Lattice gas on a chain with the infinite-range repulsion 81(2/3)ʳ, altered at short range

Each site of an infinite chain holds at most one classical particle, and every pair at distance r costs V(r) = 81(2/3)ʳ, except that V(1) = 36 and V(2) = 54. Bound the least energy per site, E₀, over all configurations of density θ = 2/9, 2/7, 3/10 or 3/4.

Bounds, including those on the terms of a sum, are rounded outwards (lower ones down, upper ones up). Gaps come from the printed bounds.

Number the particles along the chain. The distance from one to its k-th successor is an integer with mean k/θ. If a potential U is convex, Jensen's inequality says that it costs least when that distance takes only the two nearest integers. Summing over k gives Hubbard's lower bound.

Here V = 36, 54, 24, 16, 32/3, 64/9, … is not convex, as its second difference is −48 at r = 2. The greatest convex U below V differs from it in U(2) = 88/3 and U(3) = 68/3.

Another bound treats distances below R exactly, by a linear program over the frequencies of R-site windows. The positive tail can be dropped, or kept as a convex potential by extending it linearly inwards. For R = 3 the extension is 40 and 32 at r = 1 and 2, which leaves −4 and 22 for the windows. Hubbard's bound on the convex part is then added to theirs.

At θ = 2/9, k = 1 to 2 cost at least (U(4) + U(5))/2 ≥ 13.33333 and U(9) ≥ 2.10699 per particle. Each further 2 in k adds 9 to the distances, and all those terms add at least 0.41236. The sum, times θ, gives E₀ ≥ 3.5228. Particles at ⌊k/θ⌋ repeat 100010000 and have just these distances, at all of which U = V, so they are a ground state, and the same series, rounded up, gives E₀ ≤ 3.5229.

At θ = 2/7, k = 1 to 2 cost at least (U(3) + U(4))/2 ≥ 19.3333 and U(7) ≥ 4.7407 per particle. Each further 2 in k adds 7 to the distances, and all those terms add at least 1.5380. The sum, times θ, gives E₀ ≥ 7.3177. The most even pattern, 1001000 repeated, has E ≤ 7.5083. No period of up to 18 sites does better. So Hubbard's bound leaves a gap of 2.5% of that energy. The table gives the lower bounds from windows, with their gaps.

R | tail dropped | tail kept
3 | 0 (100%) | 6.9367 (7.6%)
6 | 5.1428 (32%) | 7.4129 (1.3%)
8 | 6.5396 (13%) | 7.5082 (0.0013%)
10 | 7.0687 (5.9%) | 7.5082 (0.0013%)

So 7.5082 ≤ E₀ ≤ 7.5083, which meet to within rounding.

At θ = 3/10, k = 1 to 3 cost at least (2U(3) + U(4))/3 ≥ 20.44444, (U(6) + 2U(7))/3 ≥ 5.53086 and U(10) ≥ 1.40466 per particle. Each further 3 in k adds 10 to the distances, and all those terms add at least 0.49887. The sum, times θ, gives E₀ ≥ 8.3636. The most even pattern, 1001001000 repeated, has E ≤ 8.6304. No period of up to 18 sites does better. So Hubbard's bound leaves a gap of 3.1%.

R | tail dropped | tail kept
3 | 0 (100%) | 8.0303 (7.0%)
6 | 5.9333 (31%) | 8.4969 (1.5%)
8 | 7.5555 (12%) | 8.5895 (0.47%)
10 | 8.0592 (6.6%) | 8.6257 (0.054%)

So 8.6257 ≤ E₀ ≤ 8.6304.

At θ = 3/4, k = 1 to 3 cost at least (2U(1) + U(2))/3 ≥ 33.7777, (U(2) + 2U(3))/3 ≥ 24.8888 and U(4) = 16 per particle. Each further 3 in k adds 4 to the distances, and all those terms add at least 22.6461. The sum, times θ, gives E₀ ≥ 72.984. The most even pattern, 1110 repeated, has E ≤ 85.985. No period of up to 18 sites does better. So Hubbard's bound leaves a gap of 15%.

R | tail dropped | tail kept
3 | 45.000 (48%) | 85.484 (0.58%)
6 | 73.933 (14%) | 85.984 (0.0012%)
8 | 80.259 (6.7%) | 85.984 (0.0012%)
10 | 83.683 (2.7%) | 85.984 (0.0012%)

So 85.984 ≤ E₀ ≤ 85.985, which meet to within rounding.

The linear programs took 0.4 s.